Beyond T2 with three-electron density matrices: the H₆²⁺ ladder at 1 Å, (4e, 6o)

The 6 protons form a 2 × 3 square grid, numbered row by row, with the spacing 1 Å. H is the Coulomb Hamiltonian of 4 electrons in the 6 natural orbitals of a ¹Ag CASSCF/cc-pVDZ solution. This finite model is defined by its integrals in double precision, and its lower bounds say nothing about the continuum.

Orbitals (D2h labels; main atomic weights):
1 (ag): σ; H2/H5 1s 56%, H1/H3/H4/H6 1s 38%
2 (b₂u): σ
3 (b₁u): mixed; H1/H3/H4/H6 1s 53%, H2/H5 1s 41%
4 (b₃g): σ*
5 (ag): mixed; H1/H3/H4/H6 1s 52%, H2/H5 1s 42%
6 (b₁u): σ*; H2/H5 1s 54%, H1/H3/H4/H6 1s 44%

The determinant Φ with occupations |220000⟩ lies at −2.0769 hartree. E is H's lowest singlet eigenvalue, in millihartree (mEh) from there, and −E will be called the correlation energy. How much of the gap that the two-electron conditions leave do the four three-electron conditions close, and which of them matter?

Energy bounds are rounded outwards (lower ones down, upper ones up). The gaps and percentages that follow come from the printed numbers, and are rounded up where marked ≤.

⟨H⟩ is linear in the one- and two-electron density matrices (the moments), so its minimum under conditions that every state obeys is a lower bound, here certified in interval arithmetic. The minimizing moments are called the optimum. With annihilators a, occupations n = a†a and their total N, ⟨B†B⟩ ≥ 0 for any linear combination B of monomials aa (D), a†a† (Q) or a†a (G). For aaa (T1) or a†aa (T2), the three-electron terms cancel in ⟨B†B + BB†⟩ ≥ 0. The moments are spin-invariant, and obey the sum rules ⟨X(N − 4)⟩ = ⟨XS_z⟩ = 0 for X = 1 or a†a.

Full CI (33 ¹Ag functions) gives a state Ψ with the leading weights |220000⟩ 0.939, |111100⟩ 0.018, |200020⟩ 0.011, |202000⟩ 0.011, |022000⟩ 0.0081, |200200⟩ 0.0055. Ψ proves E ≤ −76.4115 and is numerically exact, so a lower bound's gap to that is its own slack. With two-electron moments alone:
conditions | E ≥ | gap | gap over −E | seconds
DQG | −82.18 | 5.7685 | 7.5% | 0.06
DQG+T1 | −78.44 | 2.0285 | 2.7% | 0.1
DQG+T1+T2 | −76.5120 | 0.1005 | 0.13% | 0.4

T1 and T2 each ask only that a sum of two squares be positive. With three-electron moments as further unknowns, each square can be held positive alone: ⟨B†B⟩ ≥ 0 for B of type aaa (D3) and a†a†a† (Q3), which add up to T1, and a†aa (E3) and a†a†a (F3), which add up to T2. The sum rules, now also with X = a†a†aa, tie the 4 electron triples to the 6 pairs. The unknowns grow from 117 to 827, and the new conditions are matrices of these sizes, by spatial symmetry.
operators | ag | b₃g | b₁u | b₂u
D3, Q3, spin 1/2 | 18 | 17 | 18 | 17
D3, Q3, spin 3/2 | 4 | 6 | 4 | 6
E3, F3, spin 1/2 | 56 | 52 | 56 | 52
E3, F3, spin 3/2 | 22 | 23 | 22 | 23

Each line below adds some of them to DQG+T1+T2. An eigenvalue is the least value of a condition's mean square over B with coefficients of norm 1, and the last column has those below −10⁻⁵ of the conditions left out, at the optimum found. That optimum is uncertified. Its three-electron moments do not enter ⟨H⟩ and need not be unique, so one violated inequality can sometimes be mended at no cost, even where the whole condition cannot.
added | E ≥ | gap over −E | share of the DQG+T1+T2 gap closed | seconds | eigenvalues
D3 and Q3 | −76.4648 | 0.070% | 47% | 2.1 | E3 −0.00041, F3 −0.00042
E3 | −76.4116 | ≤ 0.00014% | 99.9% | 1.6 | –
F3 | −76.4841 | 0.095% | 28% | 1.8 | D3 −0.00062, E3 −0.00084
E3 and F3 | −76.4116 | ≤ 0.00014% | 99.9% | 1.3 | –
all four | −76.4116 | ≤ 0.00014% | 99.9% | 2.6 | –

With F3, the optimum violates E3, for example on orbitals 3 [mixed] and 6 [σ*]. For B = a†₃↓a₆↑a₃↑, B†B = n₃↑(1−n₃↓)n₆↑ = n₃↑n₆↑ − n₃↑n₃↓n₆↑ has the rounded mean 0.00000 in Ψ, but −0.00007 in that optimum. T2 lets this pass, because the optimum's ⟨BB†⟩ is about 0.0092, which makes up for it. Imposing this inequality alone gives E ≥ −76.4837, closing 0.6% of the gap of that rung.

The optima can be compared with Ψ. In this selection, n with no arrow counts both spins, and S is an orbital's spin.
rounded mean of | Ψ | all four | DQG+T1+T2 | DQG
n₁ | 1.955 | 1.955 | 1.955 | 1.949
n₂ | 1.922 | 1.922 | 1.922 | 1.911
n₃ | 0.060 | 0.060 | 0.060 | 0.066
n₄ | 0.032 | 0.032 | 0.032 | 0.034
n₅ | 0.026 | 0.026 | 0.026 | 0.034
n₆ | 0.004 | 0.004 | 0.004 | 0.006
a†₅↑a†₅↓a₂↓a₂↑ | −0.105 | −0.105 | −0.105 | −0.112
a†₃↑a†₃↓a₂↓a₂↑ | −0.102 | −0.102 | −0.102 | −0.096
a†₃↑a†₃↓a₁↓a₁↑ | −0.090 | −0.090 | −0.091 | −0.097
S₁·S₂ | −0.013 | −0.013 | −0.013 | −0.011

So −76.4116 ≤ E ≤ −76.4115. The three-electron conditions close the gap to 0.0001 mEh, for 6.5 times the run time.